Raising a lower bound with batches of operators: the out-of-plane π electrons of the molecule C=C=C=C(C)O with its C4–O–H12 angle at 165°

The molecule C₅H₆O (SMILES C=C=C=C(C)O, with its heavy atoms numbered from the left), with its C4–O–H12 angle set to 165°. Bond lengths in Å: C1–C2 1.31; C3–C4 1.32. We keep 6 electrons in 5 localized RHF/6-31G* orbitals, and freeze the other 38. Filled in the mean field: 1 = p(O), 2 = π(C3–C4), 3 = π(C1–C2). Empty: 4 = π*(C3–C4), 5 = π*(C1–C2).

Let a_p and b_p remove an up and a down electron from orbital p, and E_pq = a_p†a_q + b_p†b_q. Then H = Σ h_pq E_pq + ½ Σ (pq|rs) (E_pq E_rs − δ_qr E_ps) is defined by these rounded integrals, with h_pq = h_qp and (pq|rs) = (qp|rs) = (rs|pq). Any others are set to zero. That can drop small repulsion integrals, apart from their mean field, which we add to h. With that and the rounding, this H is only a model of the active space. Energies are in millihartree.
h11 = −2030, h22 = −1831, h33 = −1538, h44 = −1485, h55 = −1231, h12 = −73, h13 = 48, h14 = −20, h15 = −1, h23 = −64, h24 = 18, h25 = −32, h34 = −68, h35 = 140, h45 = 60
(11|11) = 723, (11|22) = 260, (11|33) = 135, (11|44) = 321, (11|55) = 144, (22|22) = 455, (22|33) = 230, (22|44) = 451, (22|55) = 265, (33|33) = 448, (33|44) = 216, (33|55) = 455, (44|44) = 489, (44|55) = 244, (55|55) = 495
(14|14) = 35, (23|23) = 14, (24|24) = 123, (25|25) = 29, (34|34) = 20, (35|35) = 125, (45|45) = 16
(11|12) = 13, (11|14) = 102, (11|15) = −31, (11|23) = −15, (11|24) = −57, (11|25) = 25, (11|34) = 31, (11|35) = −20, (22|13) = −11, (22|14) = −37, (22|24) = 18, (22|25) = 50, (22|34) = 40, (22|35) = −54, (22|45) = 35, (33|12) = −11, (33|14) = −17, (33|15) = 16, (33|23) = 22, (33|24) = 39, (33|25) = −48, (33|34) = −47, (44|13) = −12, (44|14) = −32, (44|23) = −11, (44|24) = −28, (44|25) = 52, (44|34) = 49, (44|35) = −44, (44|45) = 26, (55|12) = −14, (55|14) = −20, (55|15) = 16, (55|23) = 32, (55|24) = 55, (55|25) = −49, (55|34) = −42, (55|35) = −22
(12|24) = −25, (23|24) = 28, (23|25) = −10, (23|35) = −27, (24|34) = −16, (24|35) = −11, (24|45) = 28, (25|34) = 17, (34|35) = −16, (35|45) = −28

E₀ is the lowest energy of this finite-basis H for 6 electrons with total spin 0. ⟨H⟩ is linear in the moments γ_pq = ⟨E_pq⟩ and Γ(pq|rs) = ⟨E_pq E_rs⟩ − δ_qr γ_ps, the spin-free one- and two-electron reduced density matrices (RDMs). As H is real, we can take the state to be real, with γ_pq = γ_qp and Γ(pq|rs) = Γ(rs|pq) = Γ(qp|sr). Minimizing ⟨H⟩ over all values of the moments that meet a chosen set of necessary conditions is a semidefinite program, and gives a lower bound (the variational 2-RDM method, or bootstrap).

Our operators are the excitations E_pq, the triplet excitations M_pq = √6 b_p†a_q, the singlet pairs S_pq = b_q a_p + b_p a_q, the triplet pairs T_pq = √6 a_q a_p, the hole pairs S† and T†, and c_p = √2 a_p and c†. The square roots only clear fractions. Averaging a state over all directions of its spin leaves γ and Γ unchanged, so we always do so, for trial states too. Then γ and Γ determine the averages of our operators' products, through ⟨a_p†a_q⟩ = γ_pq/2, ⟨a_p†b_r†b_s a_q⟩ = [2Γ(pq|rs) + Γ(ps|rq)]/6 and ⟨a_p†a_r†a_s a_q⟩ = [Γ(pq|rs) − Γ(ps|rq)]/6, and the same with a and b exchanged.

The N-representability conditions that we impose are:
- Sum rules, two for the number of electrons and one for the total spin: Σ γ_pp = 6, Σ_r Γ(pq|rr) = 5γ_pq and Σ_r Γ(pr|rq) = −γ_pq.
- The square O†O has ⟨O†O⟩ ≥ 0 for every real combination O of the operators in a chosen basis, so that their moment matrix ⟨A†B⟩ is positive semidefinite. It has a block for each type of operator, and the constant 1 counts as type E. Complete blocks give the P (S, T), Q (S†, T†) and G (E, M) conditions.

For a cubic operator O, the three-body terms cancel in the anticommutator {O†, O} = O†O + OO†, which we take as its square. So ⟨{O†, O}⟩ ≥ 0 is one more condition on the same moments (Erdahl). Cubic operators in the basis get blocks of their own, with entries ⟨{A†, B}⟩. The blocks Ec and Ma hold the products E_pq c_r (spin 1/2) and M_pq a_r (spin 3/2), and if complete they give the T2 condition. Sc and Ta hold S_pq c_r (spin 1/2) and T_pq a_r (spin 3/2), and give T1. Not all are independent, as S_pq c_r + S_qr c_p + S_rp c_q = 0.

This H is small enough to diagonalize, so we do that first. To make a trial state, we take the main kets of the exact lowest state, and optimize and round their amplitudes. This trial state, which we don't normalize, gives an upper bound. In its kets, pq creates the singlet pair a_p†b_q† + a_q†b_p†, and pp creates a_p†b_p†.
ψ = 1000|11 22 33⟩ − 166|11 22 55⟩ − 160|11 33 44⟩ + 49|11 22 45⟩ − 42|11 25 34⟩ − 40|11 23 44⟩ + 26|11 44 55⟩ − 25|11 22 44⟩ − 23|22 33 44⟩ − 20|11 24 33⟩ + 19|11 33 45⟩ − 19|12 33 44⟩ − 15|11 33 55⟩ − 14|11 22 35⟩ + 13|11 22 34⟩ − 10|11 24 35⟩ − 8|11 23 55⟩ + 8|11 25 33⟩ − 7|13 22 45⟩ + 6|11 24 55⟩ − 5|11 25 44⟩ + 5|12 33 45⟩ + 5|13 22 44⟩ + 5|13 22 55⟩ + 5|14 22 33⟩ + 4|11 34 55⟩ + 4|11 35 44⟩ + 4|22 44 55⟩ + 3|12 44 55⟩ − 3|14 22 35⟩ + 3|22 33 45⟩
Its energy is U ≈ −6748.075, and its correlation energy, counted from its first ket, is 48. The orbitals hold 2.00, 1.94, 1.93, 0.07 and 0.06 electrons. By the gap we mean U minus the lower bound, and by a gain or loss a rise or fall of the lower bound. We also use E₀ to judge our progress and decide when to stop.

We start with every linear and quadratic operator in the basis. The bound is then −6750.107.

For a large molecule, one solve for each operator is too slow, so here we add batches of up to 7. A candidate is an operator or small group that would give its block a negative eigenvalue at the minimizer, and its square is that of the lowest eigenvector. In each round we shortlist up to 80 candidates, by cheap estimates that use ψ. Choices are made before rounding, and ties or very near ties are broken arbitrarily. Gains, losses and computed bounds follow from the rounded gaps, so a very small gain or loss shows as zero. Moments, matrix entries, weights and other diagnostics are each rounded from unrounded values, so they can disagree in the last digits, or show as zero when small. Numbers are computed in floating point unless they are called proved. Proved bounds are rounded outwards, and the windows between them come from the printed numbers, as do percentages. By the minimizer we mean the optimal moments, taken near their analytic centre if they aren't unique.

If a square averages to −v at the minimizer, forcing it up to zero should raise the bound by about kv²/2, where k is its stiffness. A new operator often gains more than that, since it allows other squares too. One extra solve gives the stiffness of every square: 1/k = gᵀ(∇²Φ)⁻¹g, where g is the gradient of that average with respect to the independent moments, and Φ = −μ Σ log det is the interior-point solver's barrier, summed over the blocks and scalar inequalities, at the central path's point with μ = gap/200.

Candidates can overlap, if they push the minimizer the same way. With C_ij = g_iᵀ(∇²Φ)⁻¹g_j, the overlap of two is C_ij/√(C_ii C_jj), and a batch's joint estimate is the maximum of w·v − wᵀCw/2 over weights w ≥ 0. We fill batches in several ways: by violation per operator, by estimate per operator, by whatever adds most to the joint estimate per operator, and by estimate within each of the two most promising blocks, if that gives a full batch that is new. To offset the factors √6, we divide the violations in blocks Ma and Ta by 1.5 before comparing them. We then solve again for each batch and keep the best. The gains of single candidates and pairs are shown only for comparison, and the pairs are mostly those with the lowest and highest overlaps.

The dual solution is a certificate: it writes ⟨H⟩ as the bound plus nonnegative terms, such as weighted squares. A term's slack is its value in ψ, so the slacks add up to the gap and show where the bound, or ψ, falls short. In a tight certificate, an operator's square can therefore have a large weight only if the operator nearly annihilates ψ. A certificate's split into squares isn't unique, so squares that we quote in different places can come from different splits.

Round 1. The gap is 2.032.
Terms with most slack, taking at most one from each block: the square of S24 + 0.96 S25 + 0.61 S34 − 0.5 S55 + … with weight 22 has 0.35; the square of E33 + E55 − 0.5 E25 − 1.54 + … with weight 137 has 0.34; the square of M35 + 0.85 M24 + 0.48 M55 − 0.38 M14 + … with weight 26 has 0.20.
The candidates in any of the batches:
add | lowest eigenvector of the enlarged matrix | eigenvalue −v | eigenvector's square in ψ | k | kv²/2 | gain
M22a4, M32a5, M54a5 | 0.7 M54a5 + 0.6 M22a4 − 0.3 M32a5 | −0.019 | 0.0041 | 3200 | 0.58 | 0.418
M23a4, M33a5 | M33a5 − 0.3 M23a4 | −0.0049 | 0.0056 | 7400 | 0.089 | 0.111
M42a5, M53a5 | M53a5 − 0.3 M42a5 | −0.0071 | 0.010 | 5300 | 0.13 | 0.126
S25c3, S33c4 | S25c3 − 0.3 S33c4 | −0.014 | 0.0031 | 6300 | 0.62 | 0.424
S25c4, S44c3 | S25c4 − 0.3 S44c3 | −0.013 | 0.0048 | 5500 | 0.46 | 0.315
S34c5, S55c2 | S34c5 − 0.3 S55c2 | −0.0086 | 0.0050 | 5700 | 0.21 | 0.215
Some pairs of them:
one | other | overlap | gain from both
M22a4, M32a5, M54a5 | S25c3, S33c4 | 0.98 | 0.424
M22a4, M32a5, M54a5 | S25c4, S44c3 | 0.92 | 0.418
M23a4, M33a5 | S25c4, S44c3 | −0.08 | 0.397
M42a5, M53a5 | S25c4, S44c3 | 0.76 | 0.315
The batches:
filled by | candidates | sum of estimates | joint estimate | gain
most violated | S25c3, S33c4; S25c4, S44c3; M22a4, M32a5, M54a5 | 1.66 | 0.60 | 0.477
highest estimates | S25c3, S33c4; S25c4, S44c3; M22a4, M32a5, M54a5 | 1.66 | 0.60 | 0.477
best joint estimate | S25c3, S33c4; S34c5, S55c2; M22a4, M32a5, M54a5 | 1.41 | 0.76 | 0.651
block Ma only | M22a4, M32a5, M54a5; M42a5, M53a5; M23a4, M33a5 | 0.799 | 0.69 | 0.700
We keep M22a4, M23a4, M32a5, M33a5, M42a5, M53a5 and M54a5. The new certificate has M32a5 in the square of M54a5 − 0.88 M33a5 + 0.53 M22a4 − 0.41 M32a5 + …, with weight 25, and its cross terms with M32a5 supply 18 of the coefficient 64 of Γ(23|55) in ⟨H⟩.

Round 2. The gap is 1.332.
Slack in each block or other part of the certificate, leaving out any that rounds to zero: E 0.51, M 0.13, S 0.16, S† 0.28, T† 0.08, Ma 0.17.
The candidates in any of the batches:
add | eigenvector | −v | in ψ | k | kv²/2 | gain
M22a3 | 0.7 M22a3 − 0.4 M22a4 − 0.3 M33a5 + 0.3 M53a5 + … | −0.0044 | 0.0036 | 4100 | 0.040 | 0.063
M22a5 | 0.8 M33a5 + 0.5 M22a5 − 0.3 M54a5 − 0.3 M22a4 + … | −0.0026 | 0.0015 | 30000 | 0.10 | 0.117
M23a5 | 0.7 M23a5 − 0.5 M54a5 + 0.3 M33a5 + 0.3 M32a5 + … | −0.0057 | 0.0046 | 4900 | 0.080 | 0.123
M32a3 | 0.8 M54a5 + 0.4 M32a3 − 0.3 M32a5 − 0.2 M33a5 + … | −0.0019 | 0.0014 | 23000 | 0.042 | 0.061
M32a4 | 0.7 M33a5 + 0.4 M32a4 − 0.3 M54a5 − 0.3 M22a4 + … | −0.0015 | 0.0013 | 10000 | 0.011 | 0.029
M34a5 | 0.7 M54a5 + 0.6 M53a5 + 0.3 M33a5 + 0.04 M34a5 + … | −0.0052 | 0.0011 | 8900 | 0.12 | 0.118
M42a4 | 0.8 M54a5 − 0.3 M42a4 + 0.2 M53a5 + 0.2 M22a4 + … | −0.0031 | 0.0029 | 12000 | 0.058 | 0.072
M44a5 | 0.8 M44a5 − 0.5 M33a5 + 0.3 M23a4 + 0.2 M22a4 + … | −0.0078 | 0.0021 | 5800 | 0.18 | 0.194
M52a3 | 0.9 M33a5 + 0.3 M32a5 − 0.3 M22a4 − 0.04 M52a3 + … | −0.0032 | 0.00089 | 20000 | 0.10 | 0.106
M52a4 | 0.7 M54a5 − 0.5 M52a4 + 0.5 M22a4 − 0.2 M32a5 + … | −0.0037 | 0.0046 | 5100 | 0.035 | 0.052
M53a4 | 0.8 M54a5 + 0.3 M22a4 + 0.2 M53a5 − 0.09 M53a4 + … | −0.0026 | 0.0024 | 16000 | 0.054 | 0.060
S22c5, S33c5, S34c2 | 0.9 S34c2 + 0.3 S33c5 − 0.3 S22c5 | −0.000042 | 0.0087 | 4600 | <0.001 | 0.000
S24c5, S44c3, S55c2, S55c3 | 0.8 S55c3 − 0.6 S24c5 − 0.2 S44c3 + 0.1 S55c2 | −0.0056 | 0.0047 | 4500 | 0.071 | 0.085
Some pairs of them:
one | other | overlap | gain from both
M32a4 | M53a4 | −0.05 | 0.100
M32a4 | S22c5, S33c5, S34c2 | −0.37 | 0.033
M42a4 | M53a4 | 0.70 | 0.075
M44a5 | S22c5, S33c5, S34c2 | 0.67 | 0.194
The batches:
filled by | candidates | sum of estimates | joint estimate | gain
most violated | M44a5; M23a5; M34a5; M22a3; M52a4; M52a3; M42a4 | 0.613 | 0.31 | 0.574
highest estimates | M44a5; M34a5; M52a3; M22a5; M23a5; M42a4; M53a4 | 0.692 | 0.29 | 0.618
best joint estimate | M44a5; M34a5; M23a5; M32a4; M22a3; M32a3; M52a4 | 0.508 | 0.35 | 0.633
block Sc only | S24c5, S44c3, S55c2, S55c3; S22c5, S33c5, S34c2 | 0.071 | 0.071 | 0.231
We keep M22a3, M23a5, M32a3, M32a4, M34a5, M44a5 and M52a4.

Round 3. The gap is 0.699.
Slack by part: E 0.21, M 0.12, S 0.07, S† 0.13, T† 0.02, Ma 0.15.
Terms with most slack: the square of E55 + 0.96 E33 − 0.52 E25 − 1.77 + … with weight 103 has 0.14; the square of M44a5 + 0.65 M32a4 + 0.47 M32a3 + 0.35 M52a4 + … with weight 37 has 0.09.
The candidates in any of the batches:
add | eigenvector | −v | in ψ | k | kv²/2 | gain
M11a4 | 0.5 M22a4 + 0.4 M11a4 − 0.4 M32a3 − 0.3 M44a5 + … | −0.00054 | 0.00076 | 140000 | 0.020 | 0.021
M33a4 | 0.6 M33a4 − 0.4 M23a5 + 0.4 M32a3 + 0.3 M44a5 + … | −0.00085 | 0.00081 | 51000 | 0.018 | 0.021
M42a3 | 0.7 M23a5 + 0.4 M53a5 − 0.3 M22a4 − 0.05 M42a3 + … | −0.0017 | 0.0014 | 18000 | 0.026 | 0.034
M42a4 | 0.8 M44a5 + 0.4 M42a4 − 0.3 M52a4 + 0.3 M22a4 + … | −0.0014 | 0.00078 | 22000 | 0.022 | 0.033
M43a5 | 0.7 M44a5 − 0.5 M43a5 − 0.3 M33a5 + 0.2 M23a5 + … | −0.0018 | 0.00095 | 9000 | 0.015 | 0.028
M43a5, M51a4, M53a4 | 0.6 M52a4 − 0.5 M43a5 + 0.3 M44a5 − 0.3 M53a4 + … | −0.0039 | 0.0019 | 11000 | 0.084 | 0.136
M51a3 | 0.6 M44a5 + 0.5 M54a5 + 0.4 M33a5 + 0.005 M51a3 + … | −0.00013 | 0.00041 | 480000 | 0.004 | 0.008
M51a4 | 0.6 M52a4 + 0.5 M32a3 − 0.3 M54a5 − 0.09 M51a4 + … | −0.0012 | 0.0017 | 29000 | 0.021 | 0.024
M52a3 | 0.6 M32a4 − 0.5 M33a5 + 0.3 M22a4 + 0.05 M52a3 + … | −0.0017 | 0.00057 | 12000 | 0.017 | 0.025
M52a5 | 0.8 M44a5 − 0.4 M52a5 + 0.2 M23a5 − 0.2 M33a5 + … | −0.0013 | 0.00061 | 19000 | 0.016 | 0.030
M53a4 | 0.7 M53a5 − 0.5 M52a4 − 0.2 M42a5 + 0.2 M53a4 + … | −0.0015 | 0.0018 | 16000 | 0.018 | 0.026
Some pairs of them:
one | other | overlap | gain from both
M11a4 | M33a4 | 0.85 | 0.021
M42a4 | M51a3 | 0.08 | 0.039
M42a4 | M52a5 | 0.94 | 0.040
M51a4 | M52a3 | −0.28 | 0.075
The batches:
filled by | candidates | sum of estimates | joint estimate | gain
most violated | M43a5; M52a3; M42a3; M53a4; M42a4; M52a5; M51a4 | 0.135 | 0.074 | 0.293
highest estimates | M43a5, M51a4, M53a4; M42a3; M42a4; M11a4; M33a4 | 0.170 | 0.11 | 0.262
best joint estimate | M43a5, M51a4, M53a4; M11a4; M52a5; M52a3; M51a3 | 0.141 | 0.13 | 0.289
We keep M42a3, M42a4, M43a5, M51a4, M52a3, M52a5 and M53a4. To see why M32a5 and M52a3 go together, note that M32a5|11 22 55⟩ = −M52a3|11 22 33⟩. These kets have amplitudes −166 and 1000 in ψ, so they cancel in M32a5 − 0.17 M52a3. Its square averages to 0.16 in ψ, against 0.32 for M32a5 alone.

Round 4. The gap is 0.406.
Terms with most slack: the square of M43a5 − 0.62 M52a4 + 0.52 M33a5 − 0.5 M32a4 + … with weight 39 has 0.06; the square of E25 − 0.72 E12 + 0.57 E34 + 1.5 + … with weight 29 has 0.044; the square of M35 + 0.83 M24 − 0.52 M22 + 0.52 M25 + … with weight 26 has 0.043.
The candidates in any of the batches:
add | eigenvector | −v | in ψ | k | kv²/2 | gain
M11a5 | 0.7 M23a5 − 0.3 M33a5 + 0.3 M53a5 − 0.3 M11a5 + … | −0.00035 | 0.00057 | 160000 | 0.010 | 0.013
M13a4 | 0.6 M33a5 − 0.4 M23a5 − 0.4 M32a3 + 0.05 M13a4 + … | −0.00039 | 0.00044 | 130000 | 0.010 | 0.014
M13a5 | 0.6 M23a5 − 0.5 M33a5 + 0.3 M32a3 − 0.1 M13a5 + … | −0.00048 | 0.00063 | 110000 | 0.013 | 0.014
M21a3, M22a5, M31a3, M41a4 | 0.5 M23a5 − 0.4 M44a5 + 0.3 M22a5 − 0.3 M31a3 + … | −0.0014 | 0.00075 | 38000 | 0.037 | 0.065
M22a5 | 0.7 M23a5 + 0.4 M22a5 − 0.3 M33a5 + 0.3 M53a5 + … | −0.00050 | 0.00079 | 78000 | 0.010 | 0.013
M24a5 | 0.6 M43a5 − 0.4 M44a5 + 0.3 M54a5 + 0.06 M24a5 + … | −0.00066 | 0.00048 | 27000 | 0.006 | 0.009
M33a4 | 0.7 M33a4 + 0.3 M32a3 − 0.3 M52a5 − 0.3 M42a4 + … | −0.00071 | 0.00041 | 33000 | 0.008 | 0.015
M41a2 | 0.7 M22a4 − 0.4 M32a3 − 0.3 M23a5 − 0.011 M41a2 + … | −0.00023 | 0.00068 | 99000 | 0.003 | 0.005
M41a3 | 0.8 M23a5 − 0.3 M43a5 − 0.3 M33a5 + 0.012 M41a3 + … | −0.00075 | 0.00040 | 100000 | 0.028 | 0.032
M41a4 | 0.6 M44a5 − 0.5 M43a5 + 0.3 M32a3 + 0.2 M41a4 + … | −0.00057 | 0.00048 | 65000 | 0.011 | 0.018
M41a5 | 0.6 M44a5 − 0.6 M43a5 − 0.3 M53a5 − 0.08 M41a5 + … | −0.00081 | 0.00060 | 83000 | 0.027 | 0.043
M51a5 | 0.5 M44a5 − 0.5 M43a5 + 0.4 M54a5 − 0.2 M51a5 + … | −0.00058 | 0.00055 | 77000 | 0.013 | 0.023
Some pairs of them:
one | other | overlap | gain from both
M11a5 | M22a5 | 0.93 | 0.013
M13a5 | M24a5 | 0.12 | 0.022
M41a2 | M41a3 | −0.16 | 0.041
M41a4 | M51a5 | 0.77 | 0.029
The batches:
filled by | candidates | sum of estimates | joint estimate | gain
most violated | M41a5; M41a3; M33a4; M24a5; M51a5; M41a4; M22a5 | 0.103 | 0.068 | 0.136
highest estimates | M41a3; M41a5; M51a5; M13a5; M41a4; M11a5; M13a4 | 0.112 | 0.064 | 0.127
best joint estimate | M41a3; M41a5; M41a2; M21a3, M22a5, M31a3, M41a4 | 0.095 | 0.078 | 0.153
We keep M21a3, M22a5, M31a3, M41a2, M41a3, M41a4 and M41a5.

Round 5. The gap is 0.253.
Terms with most slack: the square of M24 + 0.95 M35 + 0.81 M25 + 0.3 M44 + … with weight 20 has 0.032; the square of M43a5 − 0.79 M44a5 + 0.66 M32a3 + 0.41 M22a3 + … with weight 49 has 0.030; the square of E35 − 0.65 E25 − 0.47 E15 + 0.43 E14 + … with weight 32 has 0.022.
The candidates in any of the batches:
add | eigenvector | −v | in ψ | k | kv²/2 | gain
M11a4 | 0.6 M22a4 − 0.4 M54a5 + 0.4 M11a4 − 0.3 M32a3 + … | −0.00020 | 0.000080 | 690000 | 0.014 | 0.018
M12a4, M31a5, M51a3 | 0.5 M31a5 + 0.4 M22a5 + 0.4 M32a4 − 0.3 M22a4 + … | −0.0010 | 0.00046 | 35000 | 0.018 | 0.048
M13a4 | 0.7 M33a5 + 0.4 M22a4 − 0.3 M44a5 + 0.04 M13a4 + … | −0.00026 | 0.00027 | 220000 | 0.007 | 0.011
M13a5 | 0.5 M23a5 − 0.4 M33a5 + 0.4 M32a3 − 0.2 M13a5 + … | −0.00040 | 0.00026 | 150000 | 0.012 | 0.020
M21a4 | 0.5 M54a5 − 0.4 M23a5 + 0.4 M32a3 + 0.2 M21a4 + … | −0.00033 | 0.00033 | 110000 | 0.006 | 0.009
M24a5 | 0.8 M43a5 − 0.4 M22a3 − 0.2 M32a3 + 0.04 M24a5 + … | −0.00038 | 0.00020 | 81000 | 0.006 | 0.010
M31a5 | 0.5 M32a3 − 0.4 M31a3 + 0.4 M33a5 + 0.05 M31a5 + … | −0.00036 | 0.00031 | 130000 | 0.008 | 0.011
M33a4 | 0.7 M33a4 − 0.4 M22a4 + 0.3 M54a5 + 0.2 M32a3 + … | −0.00050 | 0.00014 | 86000 | 0.011 | 0.018
M43a4 | 0.8 M43a4 + 0.4 M32a3 + 0.2 M52a4 − 0.2 M31a3 + … | −0.00029 | 0.00031 | 70000 | 0.003 | 0.005
M51a2 | 0.6 M22a4 − 0.5 M32a4 − 0.4 M22a5 + 0.009 M51a2 + … | −0.00040 | 0.00040 | 240000 | 0.019 | 0.022
M51a3 | 0.4 M33a5 − 0.4 M31a3 + 0.4 M32a3 + 0.01 M51a3 + … | −0.00043 | 0.00033 | 110000 | 0.010 | 0.013
M51a5 | 0.6 M22a3 − 0.4 M32a3 + 0.3 M23a5 + 0.2 M51a5 + … | −0.00025 | 0.00023 | 250000 | 0.008 | 0.009
Some pairs of them:
one | other | overlap | gain from both
M11a4 | M33a4 | 0.93 | 0.018
M12a4, M31a5, M51a3 | M13a4 | 0.05 | 0.051
M12a4, M31a5, M51a3 | M33a4 | −0.15 | 0.062
M31a5 | M51a3 | 0.97 | 0.031
The batches:
filled by | candidates | sum of estimates | joint estimate | gain
most violated | M33a4; M51a3; M51a2; M13a5; M24a5; M31a5; M21a4 | 0.072 | 0.035 | 0.076
highest estimates | M51a2; M11a4; M13a5; M33a4; M51a3; M31a5; M13a4 | 0.081 | 0.035 | 0.072
best joint estimate | M51a2; M11a4; M51a5; M12a4, M31a5, M51a3; M43a4 | 0.062 | 0.048 | 0.079
We keep M11a4, M12a4, M31a5, M43a4, M51a2, M51a3 and M51a5. Note that M31a5|11 22 55⟩ = −M51a3|11 22 33⟩. These kets have amplitudes −166 and 1000 in ψ, so they cancel in M31a5 − 0.17 M51a3. Its square averages to 0.030 in ψ, against 0.19 for M31a5 alone.

With 35 operators added, the bound is −6748.249 and the gap is 0.174. We stop here, because we find too few candidates to choose between batches.

To judge what completing one block would gain, we can add up kv²/2 over the negative eigenvectors that it would have at the last minimizer:
block | lowest eigenvalue | Σ kv²/2 | gain
Ec | −0.0012 | 0.16 | 0.130
Ma | −0.00063 | 0.029 | 0.041
Sc | −0.0010 | 0.025 | 0.049
Ta | 0 | 0 | 0.000
Completing every cubic block would leave a gap of 0.044.

The sum-of-squares certificate for the conditions that we chose, rounded to rational numbers and verified in exact arithmetic, proves E₀ ≥ −6748.249. These are some of its main squares:
weight | operator | slack
81 | M44a5 − 0.38 M22a3 + 0.31 M11a4 + 0.3 M33a5 + … | 0.019
62 | M23a5 + 0.41 M22a3 − 0.38 M22a4 + 0.32 M53a5 + … | 0.013
58 | M43a5 − 0.48 M52a5 + 0.27 M33a5 − 0.22 M32a4 + … | 0.011
55 | M54a5 − 0.77 M22a4 − 0.64 M11a4 − 0.44 M33a5 + … | 0.003
18 | M32a4 + 0.58 M31a5 − 0.58 M22a4 − 0.52 M11a4 + … | 0.012
9.3 | M42a4 + 0.83 M52a5 − 0.81 M43a4 − 0.59 M33a5 + … | 0.011
Since M43a5 takes an electron from the nearly empty π*(C1–C2), and its adjoint takes an electron from the nearly empty π*(C3–C4), both nearly annihilate ψ, and its square averages to only 0.015 there.
Since M32a4 takes an electron from the nearly empty π*(C3–C4), and its adjoint puts an electron into the nearly full π(C3–C4), both nearly annihilate ψ, and its square averages to only 0.021 there.

With the trial state, we have proved −6748.249 ≤ E₀ ≤ −6748.074, a window of 0.175, or 0.36% of ψ's correlation energy. Our earlier diagonalization gave E₀ ≈ −6748.118, so the lower bound is off by 0.131 and the upper by 0.044.